Hydrogen at the focus of a hard half spheroid

Let r₁ and r₂ be the distances from z = −2 and z = 2 on the axis. An electron is kept to r₁ + r₂ < 20 and z > 0, with ψ = 0 on the boundary and H = −½∇² − 1/r₂, in atomic units. Enclose E, the lowest level with L_z = 2, in the 3D continuum.

Bounds are rounded outwards (lower ones down, upper ones up), as are the least and greatest ratios before they are added. Gaps come from the printed numbers.

Removing the wall gives E ≥ −1/18. The ball of radius 2 about the nucleus fits inside, so a local-energy bound in it gives E ≤ 3.328. The ball of radius 10 contains the cavity, so a local-energy bound in it gives E ≥ −0.00710.

With ξ, η = (r₁ ± r₂)/4 and ψ = (x + iy)² f(ξ)g(η), 2r₁r₂(H − ε)ψ/ψ = α(ξ) + β(η), where
  αf = (1 − ξ²)f″ − 6ξf′ − (8εξ² + 4ξ)f,
  βg = (η² − 1)g″ + 6ηg′ + (8εη² − 4η)g.
For positive f and g that vanish at the wall, min α + min β ≥ 0 proves E ≥ ε, and max α + max β ≤ 0 proves E ≤ ε, since (H − ε)ψ/ψ then has one sign (Barta). Put ξ = 1 + 4t in f and η = 1 − t in g, with derivatives in t from now on. When a quotient's numerator and denominator are expanded in t^j(1 − t)^(n − j), it is a weighted mean of the ratios of their coefficients.

At ε = 0.05:
  αf = −(½t + t²)f″ − (1.5 + 6t)f′ − (4.4 + 19.2t + 6.4t²)f, and a finite α needs f″(1) = −5f′(1),
  f = (1 − t)(9 − 6t − 6t² + 7t³ − 2t⁴) = 9 − 15t + 13t³ − 9t⁴ + 2t⁵,
  α = (−17.1 − 33.9t + 99t² − 66.2t³ + 12.8t⁴ − 6.4t⁵ + 12.8t⁶)/(9 − 6t − 6t² + 7t³ − 2t⁴),
  with ratios −17.1/9 ≈ −1.900, −136.5/48 ≈ −2.844, −327/99 ≈ −3.303, −351.2/103 ≈ −3.410, −187.3/58 ≈ −3.229, −55.5/17 ≈ −3.265, 1/2 ≈ 0.500.
  βg = −(2t − t²)g″ − (6 − 6t)g′ − (3.6 − 3.2t − 0.4t²)g, and a finite β needs g″(1) = 0,
  g = (1 − t)(5 − 2t + t²) = 5 − 7t + 3t² − t³,
  β = (24 − 24.8t + 16t² + 2.4t³ + 0.4t⁴)/(5 − 2t + t²),
  with ratios 24/5 ≈ 4.800, 71.2/18 ≈ 3.956, 85.6/25 ≈ 3.424, 56/16 ≈ 3.500, 18/4 ≈ 4.500.
Since −3.41 + 3.42 > 0, E ≥ 0.05.

At ε = 0.08:
  αf = −(½t + t²)f″ − (1.5 + 6t)f′ − (4.64 + 21.12t + 10.24t²)f,
  f = (1 − t)(5 + 7t − 21t² + 14t³ − 3t⁴) = 5 + 2t − 28t² + 35t³ − 17t⁴ + 3t⁵,
  α = (−26.2 − 41.08t + 124.9t² − 102.62t³ + 83.28t⁴ − 80t⁵ + 30.72t⁶)/(5 + 7t − 21t² + 14t³ − 3t⁴),
  with ratios −26.2/5 ≈ −5.240, −198.28/37 ≈ −5.359, −473.5/89 ≈ −5.320, −537.82/100 ≈ −5.378, −278.98/58 ≈ −4.810, −84.3/17 ≈ −4.959, −11/2 ≈ −5.500.
  βg = −(2t − t²)g″ − (6 − 6t)g′ − (3.36 − 2.72t − 0.64t²)g,
  g = (1 − t)(6 − 2t + t²) = 6 − 8t + 3t² − t³,
  β = (27.84 − 24.96t + 19.04t² + 1.44t³ + 0.64t⁴)/(6 − 2t + t²),
  with ratios 27.84/6 ≈ 4.640, 86.4/22 ≈ 3.927, 111.2/31 ≈ 3.587, 76/20 ≈ 3.800, 24/5 ≈ 4.800.
Since −4.81 + 4.80 < 0, E ≤ 0.08.

Polynomials fitted to flatten α and β do better, and are checked exactly. Numerical solutions guide the fits and each ε. The ranges are taken at ε ≈ E, and gaps are relative to the rise 0.119 above the free level. Degrees 2 and 3 gave no enclosure.
degree | range of α | range of β | lower | upper | relative gap | seconds
4 | 2.0 | 0.29 | 0.048 | 0.082 | 0.29 | 0.1
6 | 0.053 | 0.018 | 0.0625 | 0.0637 | 0.010 | 0.2
8 | 0.0055 | 9.1e-4 | 0.063073 | 0.063167 | 7.9e-4 | 0.2
11 | 1.5e-4 | 9.1e-6 | 0.0631175 | 0.0631199 | 2.0e-5 | 0.2
15 | 1.2e-6 | 1.6e-8 | 0.063118714 | 0.063118732 | 1.5e-7 | 0.3
α and β approach the separation constants −3.959 and 3.959 (uncertified).

Varying the wall's ξ:
wall's ξ | lower | upper
3.8 | 0.188154 | 0.188155
5 | 0.063118 | 0.063119
6.6 | 0.003257 | 0.003258
8.2 | −0.019335 | −0.019333